Ground-state bootstrap of a double well coupled to three harmonic modes

On the whole of ℝ⁴, with ħ = 1, H = ½(p_x² + p_y² + p_z² + p_w²) + V and
  V = 0.5(x² − 1)² + (y − x)² + 0.5(z − x)² + 0.5(w − x/2)².
Bound the ground energy E₀ on both sides.

Bounds, including derived ones, are rounded outwards (lower ones down, upper ones up). Widths and growth factors come from the printed numbers, and keep two significant digits.

Expanded, V = 0.5x⁴ + 0.625x² − 2xy − xz − 0.5xw + y² + 0.5z² + 0.5w² + 0.5. The ground state is invariant under (x, y, z, w) → (−x, −y, −z, −w). The partial derivatives of V are
  V_x = 2x³ + 1.25x − 2y − z − 0.5w
  V_y = −2x + 2y
  V_z = −x + z
  V_w = −0.5x + w
Stationarity, ⟨[H, O]⟩ = 0, gives
  O = xp_x: ⟨p_x²⟩ = 2⟨x⁴⟩ + 1.25⟨x²⟩ − 2⟨xy⟩ − ⟨xz⟩ − 0.5⟨xw⟩
  O = yp_y: ⟨p_y²⟩ = −2⟨xy⟩ + 2⟨y²⟩
  O = zp_z: ⟨p_z²⟩ = −⟨xz⟩ + ⟨z²⟩
  O = wp_w: ⟨p_w²⟩ = −0.5⟨xw⟩ + ⟨w²⟩
  O = xp_y − yp_x: −2⟨x³y⟩ − 2⟨x²⟩ + 0.75⟨xy⟩ + 2⟨y²⟩ + ⟨yz⟩ + 0.5⟨yw⟩ = 0
  O = xp_z − zp_x: −2⟨x³z⟩ − ⟨x²⟩ − 0.25⟨xz⟩ + 2⟨yz⟩ + ⟨z²⟩ + 0.5⟨zw⟩ = 0
So E₀ = ⟨ε⟩, with ε = 1.5x⁴ + 1.25x² − 4xy − 2xz − xw + 2y² + z² + w² + 0.5.

Every state has ⟨O†O⟩ ≥ 0, and the ground state also has ⟨O†[H, O]⟩ ≥ 0, as O cannot lower its energy. For O = ∂_x + W, with a polynomial W, these are ⟨P⟩ ≥ 0 and ⟨N⟩ ≥ 0, where
  P = xV_x + W² − W_x, N = ½V_xx − 2WV_x + 0.5|∇W|², and likewise in the other variables.

From below:
  O = ∂_x + 1.5x − 0.76y − 0.47z − 0.23w: P₁ = 2x⁴ + 3.5x² − 4.28xy − 2.41xz − 1.19xw + 0.5776y² + 0.7144yz + 0.3496yw + 0.2209z² + 0.2162zw + 0.0529w² − 1.5
  O = ∂_y − 0.76x + 1.1y − 0.18z − 0.09w: P₂ = 0.5776x² − 3.672xy + 0.2736xz + 0.1368xw + 3.21y² − 0.396yz − 0.198yw + 0.0324z² + 0.0324zw + 0.0081w² − 1.1
  O = ∂_z − 0.47x − 0.18y + 0.84z − 0.07w: P₃ = 0.2209x² + 0.1692xy − 1.7896xz + 0.0658xw + 0.0324y² − 0.3024yz + 0.0252yw + 1.7056z² − 0.1176zw + 0.0049w² − 0.84
  O = ∂_w − 0.23x − 0.09y − 0.07z + 0.94w: P₄ = 0.0529x² + 0.0414xy + 0.0322xz − 0.9324xw + 0.0081y² + 0.0126yz − 0.1692yw + 0.0049z² − 0.1316zw + 1.8836w² − 0.94
  ε − 0.5P₁ − 0.5P₂ − 0.5P₃ − 0.5P₄ = 0.5x⁴ − 0.9257x² − 0.1293xy − 0.0531xz − 0.0401xw + 0.08595y² − 0.0143yz − 0.0038yw + 0.0181z² + 0.0003zw + 0.02525w² + 2.69
This equals 2.12 + Σ vᵀGv, where the positive pivots of G's Gaussian elimination show that it is a sum of squares:
  v = (x², 1), G = [0.5, −0.52785; −0.52785, 0.57], pivots ≈ 0.50, 0.013
  v = (w, z, y, x), G = [0.02525, 0.00015, −0.0019, −0.02005; 0.00015, 0.0181, −0.00715, −0.02655; −0.0019, −0.00715, 0.08595, −0.06465; −0.02005, −0.02655, −0.06465, 0.13], pivots ≈ 0.025, 0.018, 0.083, 0.0048
Hence E₀ ≥ 2.12.

Give weight 1 to x and weight 2 to y, z, w and each momentum. Both conditions, for all O up to a total weight, and stationarity, for products of two such O, form a semidefinite program in the moments. Its least and greatest ⟨H⟩ bound E₀, and its duals are checked exactly. The width between the bounds is relative to the zero-point energy, E₀ − min V ≈ 2.62.

constraints | free moments | lower | upper | width | seconds
⟨V⟩ with position moments only | 11 | 0 | none | — | 0.01
weight 2, without ⟨O†[H, O]⟩ ≥ 0 | 8 | 2.22 | none | — | 0.02
weight 2 (10 operators) | 8 | 2.22 | 2.73 | 0.19 | 0.04
weight 3 (18 operators) | 24 | 2.593 | 2.714 | 0.046 | 0.07
weight 4 (54 operators) | 62 | 2.61723 | 2.61782 | 2.3×10⁻⁴ | 2
weight 5 (90 operators) | 172 | 2.6173652 | 2.61737015 | 1.9×10⁻⁶ | 14

Trial states give E₀ ≤ 2.92 (Hartree product) and E₀ ≤ 2.6173693 (15 oscillator states a variable). The bootstrap's upper bound passes the first at weight 2.

With constraints left out at weight 4, each bound's distance from the opposite end of the best interval, [2.6173652, 2.6173693], grows by the factor in brackets:

restriction | lower | upper
momenta appear in no product | 2.574 (×310) | 2.73 (×250)
no O above weight 2 mixes variables | 2.6095 (×56) | 2.686 (×150)
⟨O†O⟩ only without momenta | 2.21 (×2900) | 2.673 (×120)
⟨O†[H, O]⟩ ≥ 0 only to weight 3, stationarity kept | 2.593 (×170) | 2.714 (×210)
no O of weight 4 acts on w | 2.61708 (×2.1) | 2.6186 (×2.7)

The same constraints bound other means. The further columns are uncertified.

mean of | certified at weight 4 | a loose optimum at weight 2, without ⟨O†[H, O]⟩ ≥ 0 | Hartree product state
x² | [0.5430, 0.5449] | 1.047 | 0.55
y² | [0.6741, 0.6761] | 1.15 | 0.66
z² | [0.7805, 0.7826] | 1.24 | 0.81
w² | [0.57013, 0.57064] | 0.68 | 0.58
xy | [0.3695, 0.3716] | 0.85 | 0.31
zw | [0.14026, 0.14127] | 0.37 | 0.15
yw | [0.14921, 0.15021] | 0.38 | 0.15
x⁴ | [0.7020, 0.7049] | 1.097 | 0.67
p_x² | [0.9261, 0.9278] | 0.78 | 1.04

The loose optimum has ⟨x⁴⟩/⟨x²⟩² = 1.00, as if |x| took a single value, while the true ratio is in [2.364, 2.391]. The covariance of x and y is in [0.3695, 0.3716], so they are correlated. O = x + 0.9y + 0.97z + 0.48w − 0.09x³ has zero mean, ⟨O[H, O]⟩ ≤ 1.3697 and ⟨O²⟩ ≥ 3.9299, so E₁ − E₀ ≤ 0.349 (diagonalization gives 0.340).